Handy–Bessis bounds for a planar rotor in the potential −2 cos φ − 8 cos 3φ

A planar rotor has H = n² + V in units of its rotational constant, with V = −2 cos φ − 8 cos 3φ and n = −i d/dφ on functions of period 2π. V has a local minimum of −10.0 at φ = 0; local minima of −7.02 at φ ≈ ±2.07; local maxima of 7.02 at φ ≈ ±1.07; a local maximum of 10.0 at φ = π. Bound the lowest level, E₀.

Bounds, including derived ones, are rounded outwards (lower ones down, upper ones up). Widths come from the printed numbers.

The lowest state has no node, so cₜ = ∫ψ cos tφ dφ are the moments of a positive measure. For a test function h, (H − E)h = R with
  R = −h″ + (−2 cos φ − 8 cos 3φ − E)h.
At E = E₀, ∫Rψ dφ = 0. Taking h = cos tφ gives
  −4cₜ₊₃ − cₜ₊₁ + [t² − E]cₜ − cₜ₋₁ − 4cₜ₋₃ = 0
With c₀ = 1, in terms of E, c₁ and c₂,
  c₃ = −0.125E − 0.25c₁
  c₄ = −0.25 + 0.25c₁ − 0.25Ec₁ − 1.25c₂
  c₅ = (E − 38c₁ + 32c₂ − 8Ec₂)/32
  c₆ = (−30 − 9E + E² − 20c₁ + 4Ec₁ + 2c₂)/32
  c₇ = (−128 + 11E + 46c₁ − 136Ec₁ + 8E²c₁ − 672c₂ + 48Ec₂)/128

Their Toeplitz matrix must be positive. Where that fails, some h has R > 0, which the integral above forbids at E₀. At E = −4.8,
  h = 110.7 + 39 cos φ + 33 cos 2φ + 70 cos 3φ + 15 cos 4φ + 10 cos 6φ + cos 7φ
  h″ = −39 cos φ − 132 cos 2φ − 630 cos 3φ − 240 cos 4φ − 360 cos 6φ − 49 cos 7φ
  R = 212.36 − 220.2 cos φ + 25.4 cos 2φ − 7.6 cos 3φ + 82 cos 4φ − 157 cos 5φ + 127 cos 6φ − 16.2 cos 7φ − cos 8φ − 40 cos 9φ − 4 cos 10φ
R is positive, with minimum 0.54 at φ ≈ ±0.620. As h > 0 too, the local energy E + R/h exceeds E, and E₀ > −4.8 (Barta).
At E = −4.3,
  h = 0.6 − 32 cos φ − 20 cos 2φ − 3 cos 3φ − 6 cos 4φ − 3 cos 5φ − cos 7φ
  h″ = 32 cos φ + 80 cos 2φ + 27 cos 3φ + 96 cos 4φ + 75 cos 5φ + 49 cos 7φ
  R = 46.58 − 46.8 cos φ + 9 cos 2φ − 18.7 cos 3φ + 16.2 cos 4φ − 1.9 cos 5φ + 16 cos 6φ − 29.3 cos 7φ + 13 cos 8φ + 4 cos 10φ
R is positive, with minimum 1.0 at φ ≈ ±0.290. Here h changes sign at φ ≈ ±1.09. Kept only where h < 0, so that hR < 0, the test function is a trial state of energy below E, so E₀ < −4.3.
The table has the best bounds found as more moments are used, each with an exactly checked h. Diagonalization guides the search for E. The interval's width is relative to the first excitation energy, E₁ − E₀ ≈ 2.76.

moments up to | largest parity block | E₀ | width | seconds
harmonic 4 | 3 | [−9.6, 7.4] | 6.2 | 0.03
harmonic 6 | 4 | [−6.3, 1.0] | 2.6 | 0.03
harmonic 8 | 5 | [−5.4, −3.6] | 0.65 | 0.03
harmonic 10 | 6 | [−4.71, −4.37] | 0.12 | 0.04
harmonic 12 | 7 | [−4.564, −4.516] | 0.017 | 0.05
harmonic 14 | 8 | [−4.5431, −4.5378] | 0.0019 | 0.06
harmonic 16 | 9 | [−4.54069, −4.54022] | 1.7×10⁻⁴ | 0.06
harmonic 20 | 11 | [−4.5404599, −4.5404577] | 8.0×10⁻⁷ | 0.1
harmonic 24 | 13 | [−4.54045880, −4.54045878] | 7.2×10⁻⁹ | 0.2

Perturbation theory about the free rotor multiplies its lowest state by 1 + h₁ + h₂ + …, with
  h₁ = (18 cos φ + 8 cos 3φ)/9
  h₂ = (441 cos 2φ + 90 cos 4φ + 16 cos 6φ)/162
Its energy term vanishes at orders 3 and 5. Its partial sums, of the terms as rounded, compare with the best bounds on E₀ as follows.

order | energy term | sum | (sum − nearer bound)/(E₁ − E₀)
0 and 1 | 0 | 0 | 1.6
2 | −50/9 ≈ −5.56 | −5.56 | −0.37
4 | −6065/1458 ≈ −4.16 | −9.72 | −1.9
6 | ≈ 17.47 | 7.75 | 4.5

Let E* be the lowest level for V = −2 cos φ − 4 cos 3φ. With test functions h,
  R = −h″ + (−2 cos φ − 4 cos 3φ − E)h
  −2cₜ₊₃ − cₜ₊₁ + [t² − E]cₜ − cₜ₋₁ − 2cₜ₋₃ = 0
  c₃ = −0.25E − 0.5c₁
  c₄ = −0.5 + 0.5c₁ − 0.5Ec₁ − 1.5c₂
  c₅ = 0.125E − 1.25c₁ + 2c₂ − 0.5Ec₂
At E = −2.37,
  h = 96 + 110 cos φ + 60 cos 2φ + 40 cos 3φ + 15 cos 4φ + 5 cos 5φ + 2 cos 6φ + cos 7φ
  h″ = −110 cos φ − 240 cos 2φ − 360 cos 3φ − 240 cos 4φ − 125 cos 5φ − 72 cos 6φ − 49 cos 7φ
  R = 37.52 − 31.3 cos φ + 2.2 cos 2φ − 8.2 cos 3φ + 8.55 cos 4φ − 0.15 cos 5φ − 9.26 cos 6φ + 19.37 cos 7φ − 11 cos 8φ − 4 cos 9φ − 2 cos 10φ
R is positive, with minimum 1.5 at φ ≈ ±0.617. Also h > 0, so E* > −2.37.
At E = −2.22,
  h = −74.5 − 140 cos φ − 70 cos 2φ − 37 cos 3φ − 17 cos 4φ − 6 cos 5φ − 2 cos 6φ − cos 7φ
  h″ = 140 cos φ + 280 cos 2φ + 333 cos 3φ + 272 cos 4φ + 150 cos 5φ + 72 cos 6φ + 49 cos 7φ
  R = 48.61 − 57.8 cos φ + 33.6 cos 2φ − 26.14 cos 3φ + 15.26 cos 4φ − 4.32 cos 5φ + 4.56 cos 6φ − 15.22 cos 7φ + 13 cos 8φ + 4 cos 9φ + 2 cos 10φ
R is positive, with minimum 1.4 at φ ≈ ±0.322. Here h changes sign at φ ≈ ±2.01, so E* < −2.22.
Moments up to harmonic 24 put E* in [−2.29671345, −2.29671344], and E* − E₀ in [2.24374533, 2.24374536].